Casimir bounds for V₈ as an 8-site fragment of the face-centred cubic lattice

Sites 1, 3, 5, 6, 8 are V³⁺ (s = 1); sites 2, 4, 7 are V⁴⁺ (s = 1/2). H = Σ J Sᵢ·Sⱼ over 14 bonds (model values, cm⁻¹):
J = 200 on 4–7
J = 40 on 1–4, 2–3, 2–6, 3–4, 3–7, 4–5, 4–6, 4–8, 5–7, 6–7, 7–8
J = 20 on 3–6, 5–8
Bound E₀, the lowest of its 1944 energies, by splitting H into solvable pieces.

Bounds are rounded outwards (lower ones down, upper ones up). Gaps, the slack and its shares come from the printed numbers.

If H is a sum of pieces, E₀ is at least the sum of their lowest eigenvalues. S(A) sums the spins on the sites A, so S(A)² = Σ s(s+1) + 2Σ Sᵢ·Sⱼ. Two such spins of sizes a and b, coupled to c (written a ⊗ b → c), have S(A)·S(B) = [c(c+1) − a(a+1) − b(b+1)]/2. Images are under the 4 symmetries generated by (3 6) and (5 8).

Minimizing each bond, E₀ ≥ −11×40×(1/2)×(1 + 1) − 2×20×1×(1 + 1) − 200×(1/2)×(1/2 + 1) = −670. That would need S₄·S(1,3,5,6,7,8) = −5×1 − 0.75 = −5.75, below its minimum −3.25.

A star is a site with some of its neighbours. A linear program shares the couplings among stars:
  40 S₄·S(1,3,6,7) ≥ −40×(1/2)×(7/2 + 1) = −90
  40 S₇·S(3,4,6) ≥ −40×(1/2)×(5/2 + 1) = −70
  40 S₇·S(4,5,8) ≥ −40×(1/2)×(5/2 + 1) = −70
  30 S₂·S(3,6) ≥ −30×(1/2)×(2 + 1) = −45
  10 S₃·S(2,6) ≥ −10×1×(3/2 + 1) = −25; likewise S₆·S(2,3)
  40 S₄·S(5,7) ≥ −40×(1/2)×(3/2 + 1) = −50; likewise S₄·S(7,8)
  20 S₅·S₈ ≥ −20×1×(1 + 1) = −40
Pairs in several pieces get their full J: 30 + 10 = 40 on 2–3; 2×10 = 20 on 3–6; 5×40 = 200 on 4–7 (and pairs equivalent by symmetry). So E₀ ≥ −90 − 70 − 70 − 45 − 2×25 − 2×50 − 40 = −465. No weights do better: ⟨Sᵢ·Sⱼ⟩ = −0.5 on 1–4, 3–4, 3–7, 4–5, 4–6, 4–8, 5–7, 6–7, 7–8; −0.75 on 2–3, 2–6, 4–7; −1.75 on 3–6; −2 on 5–8 obeys all such inequalities at this energy. But it makes S(4,5,7,8)² = 5.5 + 2×(−4×0.5 − 0.75 − 2) = −4, below its minimum 0.

Adding triangles and tetrahedra:
  10 S₄·S(1,3,5,7) ≥ −10×(1/2)×(7/2 + 1) = −22.5; likewise S₄·S(1,3,7,8), S₄·S(1,5,6,7) and S₄·S(1,6,7,8)
  10 S(3,4,6,7)² ≥ 0
  10 S(4,5,7,8)² ≥ 0
  10 S₇·S(3,4,5) ≥ −10×(1/2)×(5/2 + 1) = −17.5; likewise S₇·S(3,4,8), S₇·S(4,5,6) and S₇·S(4,6,8)
  40 S₂·S(3,6) ≥ −40×(1/2)×(2 + 1) = −60
  80 S₄·S₇ ≥ −80×(1/2)×(1/2 + 1) = −60
Pairs in several pieces get their full J: 4×10 = 40 on 1–4; 20 + 2×10 = 40 on 3–4, 3–7, 4–5, 5–7; 80 + 2×20 + 8×10 = 200 on 4–7 (and pairs equivalent by symmetry). Subtract the squares' s(s+1) terms, 40×0.75 + 40×2 = 110. So E₀ ≥ −4×22.5 − 4×17.5 − 60 − 60 − 110 = −390. Bicliques such as S(4,7)·S(3,5,6,8) gain nothing.

S(A)², S(B)² and S(A)·S(B) commute, so mixed pieces are solvable too, bonded or not:
  (20/3) S(2,3,4,6,7)² ≥ (20/3)×(1/2)×(3/2) = 5
  (40/3) S(4,7)·S(3,5,6) + (80/3) S(4,7)² is least at 1 ⊗ 3 → 2: (40/3)×(−4) + (80/3)×2 = 0 [2 images]
  (80/3) S(4,7)·S(5,8) + (50/3) S(4,7)² + 10 S(5,8)² is least at 1 ⊗ 1 → 0: (80/3)×(−2) + (50/3)×2 + 10×2 = 0
  (80/3) S₂·S(3,6) + (10/3) S(3,6)² is least at 1/2 ⊗ 2 → 3/2: (80/3)×(−3/2) + (10/3)×6 = −20
  −(40/3) S₂·S(4,7) + (10/3) S(4,7)² is least at 1/2 ⊗ 1 → 3/2: −(40/3)×(1/2) + (10/3)×2 = 0
  40 S₄·S(1,7) ≥ −40×(1/2)×(3/2 + 1) = −50
Pairs in several pieces get their full J: 80/3 + 40/3 = 40 on 2–3, 4–5, 5–7; 40/3 − 40/3 = 0 on 2–4, 2–7; 3×40/3 = 40 on 3–4, 3–7; 40/3 + 20/3 = 20 on 3–6; 2×160/3 + 40 + 100/3 + 40/3 + 20/3 = 200 on 4–7 (and pairs equivalent by symmetry). Subtract the squares' s(s+1) terms, (500/3)×(3/4) + 40×2 = 205. So E₀ ≥ 5 − 20 − 50 − 205 = −270.

Any state's mean energy bounds E₀ from above. A collinear state with 2, 4, 7 down frustrates 3–6, 4–7, 5–8 and gives −11×20 + 2×20 + 50 = −130. In a coupled state Sᵢ acts as gᵢS(A) (projection theorem), with g = 1 at first. Joining A to B adds the energy K times the product S(A)·S(B), where K = Σ J gᵢgⱼ over the bonds between them:
  S₄ with S₇, 1/2 ⊗ 1/2 → 0: product (0 − 0.75 − 0.75)/2 = −0.75, K = 200, energy −150.
  S₃ with S₆, 1 ⊗ 1 → 1: product (2 − 2 − 2)/2 = −1, K = 20, energy −20; g scales by 1/2 and 1/2.
  S₅ with S₈, 1 ⊗ 1 → 0: product (0 − 2 − 2)/2 = −2, K = 20, energy −40.
  S₂ with S(3,6), 1/2 ⊗ 1 → 1/2: product (0.75 − 0.75 − 2)/2 = −1, K = 2×40×(1/2) = 40, energy −40; g scales by (0.75 − 1)/0.75 = −1/3 and 4/3.
  S₁ with S(2,3,6), 1 ⊗ 1/2 → 1/2: product (0.75 − 2 − 0.75)/2 = −1, K = 0, energy 0.
So E₀ ≤ −150 − 20 − 2×40 = −250, with S = 1/2 carried by S(1,2,3,6).

method | certified E₀ | relative gap to −255.40
14 bonds | ≥ −670.00 | 162%
+ 114 stars | ≥ −465.00 | 82%
+ 11 triangles and tetrahedra | ≥ −390.00 | 53%
+ 18 bicliques | ≥ −390.00 | 53%
7 pieces as above | ≥ −270.00 | 5.7%
SDP, ⟨O†O⟩ ≥ 0 for O linear in the spins (17 moments, <0.1 s) | ≥ −350.31 | 37%
SDP, O quadratic (153 moments, 0.1 s) | ≥ −255.65 | 0.098%
collinear | ≤ −130.00 | 49%
coupled | ≤ −250.00 | 2.1%
diagonalization (blocks ≤ 106, <0.1 s) | −255.41 to −255.40 | 0

Uncertified ⟨Sᵢ·Sⱼ⟩, averaged over images, in the ground state (coupled state in brackets): −0.279 (0.000) on 1–4, −0.500 (−0.500) on 2–3, 0.084 (0.000) on 3–4, −1.000 (−1.000) on 3–6, −0.105 (0.000) on 3–7, 0.000 (0.000) on 4–5, −0.713 (−0.750) on 4–7, 0.000 (0.000) on 5–7, −2.000 (−2.000) on 5–8. The last split's slack, −255.4 + 270 = 14.6, divides among its pieces by how far their means in that state (from unrounded correlations) exceed their minima:
piece | mean | minimum | share with images
40 S₄·S(1,7) | −39.7 | −50 | 71%
(40/3) S(4,7)·S(3,5,6) + (80/3) S(4,7)² | 1.42 | 0 | 19%
(80/3) S(4,7)·S(5,8) + (50/3) S(4,7)² + 10 S(5,8)² | 1.24 | 0 | 8%
(20/3) S(2,3,4,6,7)² | 5.11 | 5 | 1%
−(40/3) S₂·S(4,7) + (10/3) S(4,7)² | 0.076 | 0 | 1%
(80/3) S₂·S(3,6) + (10/3) S(3,6)² | −19.988 | −20 | <0.5%

Diagonalization finds S = 1/2 for the ground state. It puts other total spins, led by 3/2, above −254.24, so at least 1.16 cm⁻¹ higher.